Forces and potentials from energy bounds for ¹Σ⁺ and ³Σ⁺ in two electrons on charges 1, 1/2 and 1/2 (line, R = 4 bohr)

Two electrons move in the continuum around fixed point charges: X(1), X(2) and X(3) lie on a line in that order, with spacing R, where R = 4. In atomic units Ĥ = h₁ + h₂ + 1/r₁₂, with h = −∇²/2 − 1/r_X(1) − (1/2)/r_X(2) − (1/2)/r_X(3). Energies omit the Coulomb energy among the centres, (1/4)/4 + (1/2)/4 + (1/2)/8 = 0.25. The point group is C∞v, of whose rotations about the z axis only multiples of 45° are used to sort the states. In each of the sectors ¹Σ⁺ (totally symmetric) and ³Σ⁺, the levels are E₀ ≤ E₁ ≤ …, with each multiplet counted once. What does an enclosure of E₀ prove about the exact state?

Bounds are rounded outwards (lower ones and ρ down, upper ones up), and the factor 2λ + 2c − s is rounded up. Relative widths come from the printed numbers.

Certified lower bounds on the levels of h include −0.6933 (1σ), −0.4609 (2σ), −0.3256 (3σ) and −0.2474 (4σ). Their sums bound the levels of Ĥ, as the repulsion is positive. Bazley's projection, 1/r₁₂ ≥ (Q r₁₂ Q)⁻¹ with Q spanned by the pairs of 35 orbitals, restores part of it:

sector | some low configurations without repulsion | Bazley's E₀ ≥ | Bazley's E₁ ≥
¹Σ⁺ | (1σ)² −1.3866, 1σ 2σ −1.1542, 1σ 3σ −1.0189 | −0.9817 | −0.9072
³Σ⁺ | 1σ 2σ −1.1542, 1σ 3σ −1.0189, 1σ 4σ −0.9407 | −0.9628 | −0.8478

A normalized ψ of K correlated Gaussians has λ = ⟨Ĥ⟩ and r = (Ĥ − λ)ψ. Even with half its kinetic energy, h is certified to stay above −1.33. So with T the electrons' kinetic energy and any s > 0, Ĥ + c ≥ (T + s)/2 for c = 2.66 + s/2. Given ρ ≤ E₁ and μ ≥ ⟨r|(Ĥ + c)⁻¹|r⟩, the weighted Temple inequality bounds λ − E₀ by ε = μ(ρ + c)/(ρ − λ). Where Bazley's bound on E₀ is closer, ε is the distance to that. The part χ of ψ orthogonal to the exact state lies above ρ and has ⟨χ|Ĥ − E₀|χ⟩ ≤ ε, so ‖χ‖² ≤ b = ε/(ρ − λ) and ⟨χ|T|χ⟩ ≤ τ = 2ε + (2λ + 2c − s)b. By hydrogen's inequality ⟨χ|1/r|χ⟩ ≤ ‖χ‖‖∇χ‖, its 1/r₁₂ is at most √(bτ), and its Σ1/r over both electrons twice that. For an operator A ≥ 0, √⟨A⟩ obeys the triangle inequality, so the exact mean lies between the two values (√⟨ψ|A|ψ⟩ ± √⟨χ|A|χ⟩)², once the larger is divided by 1 − b. Each step is rounded outwards, with μ covering the rounding of λ, and each ± has one more unit in its last digit for the rounding of the root before it.

¹Σ⁺ has ρ = −0.908, s = 0.5 and c = 2.91. Some smaller bases give:

K | λ | μ | ε | b | τ | √(T in ψ) ± √τ | exact T
32 | −0.9765 | 0.00102 | 0.0052 | 0.0760 | 0.267 | 0.781 ± 0.518 | [0.0, 1.9]
64 | −0.97696 | 0.000117 | 0.00340 | 0.0494 | 0.174 | 0.781 ± 0.419 | [0.1, 1.6]
128 | −0.976999 | 9.90×10⁻⁶ | 0.000288 | 0.00418 | 0.0147 | 0.781 ± 0.123 | [0.43, 0.83]

At K = 256 (21 s), λ = −0.9770025 and μ = 9.09×10⁻⁷. Rounding up, ε = 0.0000264, b = 0.0000264/0.0690025 = 0.000383, τ = 2·0.0000264 + 3.37·0.000383 = 0.00135 and √(bτ) = 0.000720.

A | mean in ψ | its root ± √(bound in χ) | exact mean | relative width
T | 0.61054 | 0.7814 ± 0.0369 | [0.55, 0.67] | 20%
1/r₁₂ | 0.21551 | 0.4642 ± 0.0270 | [0.191, 0.242] | 24%
Σ1/r_X(1) | 1.21279 | 1.1013 ± 0.0381 | [1.13, 1.30] | 14%
Σ1/r_X(2) | 0.70607 | 0.8403 ± 0.0381 | [0.64, 0.78] | 20%
Σ1/r_X(3) | 0.47445 | 0.6888 ± 0.0381 | [0.42, 0.53] | 23%

³Σ⁺ has ρ = −0.848, s = 1 and c = 3.16. Some smaller bases give:

K | λ | μ | ε | b | τ | √(T in ψ) ± √τ | exact T
32 | −0.96072 | 0.000432 | 0.00208 | 0.0185 | 0.0671 | 0.812 ± 0.261 | [0.30, 1.18]
64 | −0.96092 | 5.24×10⁻⁵ | 0.00108 | 0.00957 | 0.0347 | 0.813 ± 0.188 | [0.39, 1.02]
128 | −0.9609495 | 4.55×10⁻⁶ | 0.0000932 | 0.000826 | 0.00300 | 0.8125 ± 0.0549 | [0.57, 0.76]

At K = 256 (21 s), λ = −0.9609512 and μ = 5.77×10⁻⁷. Rounding up, ε = 0.0000119, b = 0.0000119/0.1129512 = 0.000106, τ = 2·0.0000119 + 3.40·0.000106 = 0.000385 and √(bτ) = 0.000203.

A | mean in ψ | its root ± √(bound in χ) | exact mean | relative width
T | 0.66016 | 0.8125 ± 0.0198 | [0.628, 0.693] | 9.8%
1/r₁₂ | 0.16447 | 0.4055 ± 0.0144 | [0.152, 0.177] | 15%
Σ1/r_X(1) | 1.16726 | 1.0804 ± 0.0203 | [1.123, 1.212] | 7.6%
Σ1/r_X(2) | 0.66555 | 0.8158 ± 0.0203 | [0.632, 0.700] | 10%
Σ1/r_X(3) | 0.57111 | 0.7557 ± 0.0203 | [0.540, 0.603] | 11%

The total energy E is E₀ ∈ [λ − ε, λ] plus the centres' own 0.25. The virial theorem gives the force on a uniform stretch, −R dE/dR = E + ⟨T⟩:

state | E | E + ⟨T⟩ | dE/dR | the frame tends to
¹Σ⁺ | [−0.7271, −0.7270] | [−0.1771, −0.0570] | [0.014, 0.045] | shrink
³Σ⁺ | [−0.7110, −0.7109] | [−0.0830, −0.0179] | [0.004, 0.021] | shrink

The exact means are ordered (with overlapping ones in braces) as follows.
T: {¹Σ⁺, ³Σ⁺}
1/r₁₂: ³Σ⁺ < ¹Σ⁺
Σ1/r_X(1): {³Σ⁺, ¹Σ⁺}
Σ1/r_X(2): {³Σ⁺, ¹Σ⁺}
Σ1/r_X(3): ¹Σ⁺ < ³Σ⁺